Weighted clusters for the spin-1/2 Heisenberg model on a modulated body-centred cubic lattice, J = (1, 0.6, −1, −0.6)

Spins 1/2 sit on an infinite body-centred cubic lattice with a periodic pattern of couplings. Its 3D cell has two sites (A1, A2), and A2(0,0,1) is A2 shifted by (0,0,1) cells. Each cell's eight bonds form four symmetry classes:
class 1, J₁ = 1: A1–A2, A1–A2(0,0,1) (making chains)
class 2, J₂ = 0.6: A1–A1(0,1,0), A2–A2(0,1,0) (making chains)
class 3, J₃ = −1: A1–A2(1,1,0), A1–A2(1,1,1) (making chains)
class 4, J₄ = −0.6: A1–A1(1,0,0), A2–A2(1,0,0) (making chains)
H = Σ J Sᵢ·Sⱼ counts each bond once, with ħ = 1. Bound the ground-state energy per site, e.

Bounds are rounded outwards (lower ones down, upper ones up). Gaps and percentages come from the printed numbers.

Let c₁, c₂, c₃, c₄ be the means of ⟨S·S⟩ over each class. Then e = c₁ + 0.6 c₂ − c₃ − 0.6 c₄. Adding angular momenta shows −c₃ ≥ −1/4 on a bond, −c₄ ≥ −1/4 on a bond, 2c₁ + c₂ ≥ −5/4 on a three-arm star (A1, A2, A1(0,1,0), A2(0,0,1)) and 2c₁ + 2c₂ ≥ −3/2 on a four-arm star (A1, A2, A1(0,1,0), A1(0,−1,0), A2(0,0,1)). Multiplying by 1, 0.6, 0.4 and 0.1 and summing gives e ≥ −1.0500.

Any state bounds e from above. These repeat a unit along the given cell vectors, perhaps with commuting or disjoint gates on top, so that interval arithmetic can evaluate them on the infinite lattice.
optimized unit | repeated by | e ≤
four unentangled spins | (1,2,0) (1,0,0) (0,0,1) | −0.8 + 10⁻⁶
four spins with 16 commuting gates exp(−iθSᶻSᶻ), one a bond, in local axes | (1,2,0) (1,0,0) (0,0,1) | −0.8597
one 12-site cluster | (2,0,−1) (1,2,0) (1,0,1) | −0.8460
one 12-site cluster joined by three 4-site gates | (2,0,−1) (1,2,0) (1,0,1) | −0.8613

For Anderson's cluster bound, spread one cell's total couplings, 2 for c₁, 1.2 for c₂, −2 for c₃ and −1.2 for c₄, over the matching terms in a cluster, to make an operator W. Averaged over its symmetry copies, ⟨W⟩ = 2e in the ground state, so e ≥ λ/2 for its lowest eigenvalue λ. The weights can be tuned, and other terms added with weights that cancel over equivalent places, since neither changes that average. These are five of 46 clusters tried with tuned weights, each the best trade-off of bound and simplicity in its size range, except V, picked as a weaker contrast:
I, a square with two of its 22 neighbours: A1, A2, A1(0,0,−1), A2(1,1,0), A2(0,1,0), A2(0,−1,0)
II, a square with four of its 22 neighbours: A1, A2, A1(0,0,−1), A2(1,1,0), A2(0,1,0), A2(0,−1,0), A1(−1,0,0), A1(−1,0,−1)
III, a square with seven of its 22 neighbours: A1, A2, A1(0,0,−1), A2(1,1,0), A2(0,1,0), A2(1,0,0), A2(0,−1,0), A1(0,−1,0), A1(0,−1,−1), A1(1,0,0), A1(1,0,−1)
IV, a square with nine of its 20 neighbours: A1, A2, A2(1,0,0), A2(1,1,0), A1(0,−1,0), A1(0,0,−1), A1(0,−1,−1), A2(0,−1,0), A1(1,0,0), A1(1,0,−1), A2(2,1,0), A2(0,1,0), A1(−1,0,0)
V, a class-4 bond with eleven of its 14 neighbours: A1, A1(1,0,0), A1(0,−1,0), A1(1,−1,0), A1(1,1,0), A2(1,0,0), A2(1,0,1), A2(1,1,0), A2(1,1,1), A2, A2(0,0,1), A2(2,1,0), A2(2,1,1)

The table has certified lower bounds on e, with the number of free weights in brackets. The gap is from a row's best bound to the best trial state's energy, relative to that energy's magnitude, 0.8613.
cluster | sites | bonds by class | equal weights | tuned weights | added pair terms | added four-site terms | gap | seconds
I | 6 | 2+2+2+1 | −0.9901 | −0.9900 (1) | none free | none free | 15% | <0.1
II | 8 | 2+2+4+3 | −0.9842 | −0.9743 (3) | −0.9743 (4) | none free | 13% | 0.2
III | 11 | 6+5+4+4 | −0.9757 | −0.9510 (8) | −0.9490 (14) | −0.9488 (43) | 10% | 0.9
IV | 13 | 6+5+7+6 | −0.9764 | −0.9444 (20) | −0.9353 (48) | not run | 8.6% | 14
V | 13 | 6+5+6+6 | −0.9791 | −0.9502 (10) | −0.9454 (22) | not run | 9.8% | 3
On IV, tuned weights close 28% of the gap from −0.9764 and added pair terms 7.9%.

Number the sites of III from 1 to 11. Each row's terms share its weight evenly.
for | terms | equal weight | mean in a ground state of that W | tuned weight
c₁ | 1–2, 2–3 | 2/3 | −0.371 | 1
c₁ | 6–10, 6–11 | 2/3 | −0.399 | 0.8
c₁ | 7–8, 7–9 | 2/3 | −0.431 | 0.2
c₂ | 1–8, 3–9 | 0.48 | −0.373 | 0.1
c₂ | 2–5 | 0.24 | −0.350 | 0.4
c₂ | 2–7 | 0.24 | −0.288 | 0.4
c₂ | 4–6 | 0.24 | −0.325 | 0.3
c₃ | 1–4, 3–4 | −1 | 0.240 | −0.9
c₃ | 6–8, 6–9 | −1 | 0.223 | −1.1
c₄ | 1–10, 3–11 | −0.6 | 0.234 | 0.4
c₄ | 2–6 | −0.3 | 0.217 | −1.8
c₄ | 4–5 | −0.3 | 0.242 | 0.2
Equal weights let c₁ be −0.431 on 7–8 but −0.371 on the equivalent 1–2. Tuning gives these two terms the weights 0.10 and 0.50, and both means become −0.373 in a mixture of the tuned W's lowest states. For total Sᶻ = 1/2, 3/2, 5/2, 7/2, 9/2, W's lowest levels are −1.9026, −1.9026, −1.7396, −1.4714, −0.8834, and no other sector goes below the least of them. With these rounded weights, interval Cholesky factorization proves W ≥ −1.9026, so e ≥ −0.9513. The table's −0.9510 comes from a separate certificate, with the weights tuned to seven decimals.

That optimum still tells apart operators that the lattice makes equivalent. Added terms equalize the set below, the best of up to four tried, using two of the six further free weights.
added terms | mean beforehand | weight
S·S on 2–4 | −0.262 | 0.17
S·S on 6–7 | −0.281 | −0.07
S·S on 8–10, 9–11 | −0.309 | −0.1
The twelve earlier weights are now 0.97, 0.82, 0.21, 0.1, 0.44, 0.43, 0.23, −0.22, −1.78, 0.39, −1.82, 0.23. With this rounding, W ≥ −1.8986, so e ≥ −0.9493, a gain of 0.002. The table's −0.9490 comes from a separate certificate, with all 14 free weights tuned to seven decimals.

The best lower bound is the table's entry for IV with added pair terms, whose certificate isn't printed. So −0.9353 ≤ e ≤ −0.8613, which is 0.0613 to 0.1353 below the unentangled state's −0.8. Quantum Monte Carlo on 1200 sites at temperature 1/40 gives an uncertified −0.8704 ± 0.0002, 88% of the way from the lower bound to the upper.
uncertified mean | optimum of cluster IV | best trial state | difference × coefficient in e
c₁ | −0.3640 | −0.3271 | 0.0369
c₂ | −0.3249 | −0.2822 | 0.0256
c₃ | 0.2406 | 0.2281 | 0.0125
c₄ | 0.2261 | 0.2281 | −0.0012
The last column adds up to 0.0738, which differs from cluster IV's gap of 0.0740 owing to rounding.

Retuning cluster IV, without added terms, at other values of J₄ gives these bounds, beside its uncertified means:
J₄ | e ≥ | c₁ | c₂ | c₃ | c₄
−1.2 | −1.0828 | −0.36 | −0.33 | 0.24 | 0.24
−1 | −1.0360 | −0.36 | −0.33 | 0.24 | 0.23
−0.8 | −0.9898 | −0.37 | −0.33 | 0.24 | 0.23
−0.4 | −0.9001 | −0.38 | −0.33 | 0.24 | 0.22
−0.2 | −0.8576 | −0.38 | −0.33 | 0.24 | 0.21
0.2 | −0.7838 | −0.40 | −0.31 | 0.22 | 0.14
Used as a trial state at another J₄, the original ground state has energy e + (c₄)(J₄ + 0.6), which can't be below that row's bound. Since e ≤ −0.8613, J₄ = 0.2 gives c₄ ≥ (−0.7838 + 0.8613)/0.8 ≥ 0.096.